A sum of squares for a compass model in a field on an infinite sawtooth chain

Each site has a spin ½ with Pauli matrices X, Y, Z, and a string is a product of these. H is the sum of h over all shifts of the site numbers by multiples of 2. Enclose the ground-state energy per cell, e₀, for
  (a) h = Y₁Y₂ + Z₁Z₃ + X₂X₃ − 2Z₁ − 2Z₂
  (b) h = −2X₁X₂ − Z₁Z₃ − 3Y₂Y₃ − X₁ − 2X₂
  (c) h = −4X₁X₂ − 4Y₁Y₃ − 3Z₂Z₃ − X₁ − X₂

Bounds are rounded outwards (lower ones down, upper ones up). Unless stated otherwise, percentages come from the rounded numbers as printed.

(a) Giving each term its own lowest eigenvalue, e₀ ≥ −7. The aim is to write the energy as a constant plus squares A†A, whose means cannot be negative. H is unchanged by shifts. Average the ground state over them, and write ≃ between operators that then have equal means. In A†A, two strings with real coefficients leave a cross term only if they commute, and a relative factor i reverses that. Take
  A₁ = 1 + Z₁Z₃ − Z₁ − Z₃
    A₁² = 4 + 4Z₁Z₃ − 4Z₁ − 4Z₃ ≃ 4 + 4Z₁Z₃ − 8Z₁
  A₂ = 5X₂ + 2X₃ + 4iY₂ + 2iY₁Z₂
    A₂†A₂ = 49 + 20X₂X₃ − 40Z₂ + 20Y₁Y₂
Let W = 5A₁² + A₂†A₂, and compare it with the energy term by term:
operator | coefficient in W | in 20h
Y₁Y₂ | 20 | 20
Z₁Z₃ | 5·4 = 20 | 20
X₂X₃ | 20 | 20
Z₁ | 5·(−8) = −40 | −40
Z₂ | −40 | −40
1 | 5·4 + 49 = 69 | 0
So 20h ≃ W − 69. As ⟨W⟩ ≥ 0, e₀ ≥ −3.45.

For an upper bound, start from the state with Z₁ = Z₂ = 1, repeated every two sites. With c = cos θ and s = sin θ, U = exp(iθG/2) has U†PU = cP + i·sPG if P anticommutes with G. Apply U, with all its repeats, in turn for
  G = Y₂X₃, c₁ = 12/13, s₁ = 5/13
  G = X₁Y₂, c₂ = 12/13, s₂ = −5/13
Only products of the fixed strings have nonzero means in the starting state, so ⟨Y₁Y₂⟩ = c₁s₂ = −60/169, ⟨Z₁Z₃⟩ = c₁²c₂² = 20736/28561, ⟨X₂X₃⟩ = −s₁c₂ = −60/169, ⟨Z₁⟩ = ⟨Z₂⟩ = c₁c₂ = 144/169. This gives ⟨h⟩ = −60/169 + 20736/28561 − 60/169 − 2·(144/169) − 2·(144/169) ≤ −3.3923.

Hence −3.45 ≤ e₀ ≤ −3.3923, a gap of 1.7% of the trial energy's depth below the spectrum's mean (at 0). A ring of 12 sites gives −3.418 (uncertified). Of the unrounded lower bound's slack in that ring, in shares rounded to add up, the squares in turn hold 29%, 71%.

(b) Term by term, e₀ ≥ −9. Average as before. Take
  A₁ = 5 − 2Y₄Y₅ − 4X₅ − 2Z₁Z₅
    A₁² = 49 − 20Y₄Y₅ − 40X₅ − 20Z₁Z₅ ≃ 49 − 20Y₂Y₃ − 40X₁ − 20Z₁Z₅
  A₂ = 6 − Z₁Z₃ − 3Y₂Y₃ − 2X₃X₄ − Z₃Z₅ − 3X₃
    A₂² = 60 − 12Z₁Z₃ − 36Y₂Y₃ − 24X₃X₄ − 12Z₃Z₅ − 36X₃ + 2Z₁Z₅ + 12X₄ ≃ 60 − 24Z₁Z₃ − 36Y₂Y₃ − 24X₁X₂ − 36X₁ + 2Z₁Z₅ + 12X₂
  A₃ = 3 − 7Y₂Y₃ − 5iZ₂Y₃ − 2iX₁Z₂Y₃
    A₃†A₃ = 87 − 42Y₂Y₃ − 70X₂ − 28X₁X₂ + 20X₁
Let W = A₁² + 10A₂² + 8A₃†A₃:
operator | in W | in 240h
X₁X₂ | 10·(−24) + 8·(−28) = −464 | −480
Z₁Z₃ | 10·(−24) = −240 | −240
Y₂Y₃ | −20 + 10·(−36) + 8·(−42) = −716 | −720
X₁ | −40 + 10·(−36) + 8·20 = −240 | −240
X₂ | 10·12 + 8·(−70) = −440 | −480
Z₁Z₅ | −20 + 10·2 = 0 | 0
1 | 49 + 10·60 + 8·87 = 1345 | 0
So 240h ≃ W − 1345 − 16X₁X₂ − 4Y₂Y₃ − 40X₂. As ⟨W⟩ ≥ 0 and no string's mean exceeds 1 in size, e₀ ≥ (−1345 − 16 − 4 − 40)/240 = −281/48 ≥ −5.8542.

For an upper bound, take the state (unnormalized, with Z = 1 on ↑), repeated every two sites:
  2|↑↑⟩ + 3|↑↓⟩ + 3|↓↑⟩ + 2|↓↓⟩ on sites 2 and 3, with ⟨X₂⟩ = ⟨X₃⟩ = 12/13, ⟨Z₃⟩ = 0, ⟨Y₂Y₃⟩ = 5/13
A term's mean is the product of its parts' means in the blocks. This gives ⟨h⟩ = −2·(12/13)·(12/13) − 3·(5/13) − 12/13 − 2·(12/13) = −951/169 ≤ −5.6272.

Hence −5.8542 ≤ e₀ ≤ −5.6272, a gap of 4.0% of the trial energy's depth below the spectrum's mean (at 0). A ring of 12 sites gives −5.708. The squares hold 13%, 38%, 24%, and the leftover terms 25%.

(c) Term by term, e₀ ≥ −13. Average as before. Take
  A₁ = 4 − Z₄Z₅ − 3X₅ − 2Y₁Y₅
    A₁² = 30 − 8Z₄Z₅ − 24X₅ − 16Y₁Y₅ ≃ 30 − 8Z₂Z₃ − 24X₁ − 16Y₁Y₅
  A₂ = 4 − Y₁Y₃ − Z₂Z₃ − 3X₃X₄ − 2Y₃Y₅ − Z₄Z₅
    A₂² = 32 − 8Y₁Y₃ − 8Z₂Z₃ − 24X₃X₄ − 16Y₃Y₅ − 8Z₄Z₅ + 4Y₁Y₅ + 2Y₁Y₃Z₄Z₅ + 2Z₂Z₃Z₄Z₅ ≃ 32 − 24Y₁Y₃ − 16Z₂Z₃ − 24X₁X₂ + 4Y₁Y₅ + 2Y₁Y₃Z₄Z₅ + 2Z₂Z₃Z₄Z₅
  A₃ = Y₁Y₃ + Z₂Z₃ − 3Z₄Z₅ + 3iY₄Z₅
    A₃†A₃ = 20 − 6Y₁Y₃Z₄Z₅ − 6Z₂Z₃Z₄Z₅ − 18X₄ ≃ 20 − 6Y₁Y₃Z₄Z₅ − 6Z₂Z₃Z₄Z₅ − 18X₂
Let W = 3A₁² + 12A₂² + 4A₃†A₃:
operator | in W | in 72h
X₁X₂ | 12·(−24) = −288 | −288
Y₁Y₃ | 12·(−24) = −288 | −288
Z₂Z₃ | 3·(−8) + 12·(−16) = −216 | −216
X₁ | 3·(−24) = −72 | −72
X₂ | 4·(−18) = −72 | −72
Y₁Y₅ | 3·(−16) + 12·4 = 0 | 0
Y₁Y₃Z₄Z₅ | 12·2 + 4·(−6) = 0 | 0
Z₂Z₃Z₄Z₅ | 12·2 + 4·(−6) = 0 | 0
1 | 3·30 + 12·32 + 4·20 = 554 | 0
So 72h ≃ W − 554. Thus e₀ ≥ −277/36 ≥ −7.6945.

For an upper bound, take the state, repeated every two sites:
  7|↑↑⟩ + (3 − 4i)|↑↓⟩ + 5|↓↑⟩ + (4 − 5i)|↓↓⟩ on sites 2 and 3, with ⟨X₂⟩ = 67/70, ⟨X₃⟩ = 41/70, ⟨Y₃⟩ = −53/70, ⟨Z₂Z₃⟩ = 2/7
This gives ⟨h⟩ = −4·(41/70)·(67/70) − 4·(−53/70)·(−53/70) − 3·(2/7) − 41/70 − 67/70 = −8496/1225 ≤ −6.9355.

Hence −7.6945 ≤ e₀ ≤ −6.9355, a gap of 11% of the trial energy's depth below the spectrum's mean (at 0). A ring of 12 sites gives −7.269. The squares hold 43%, 40%, 17%.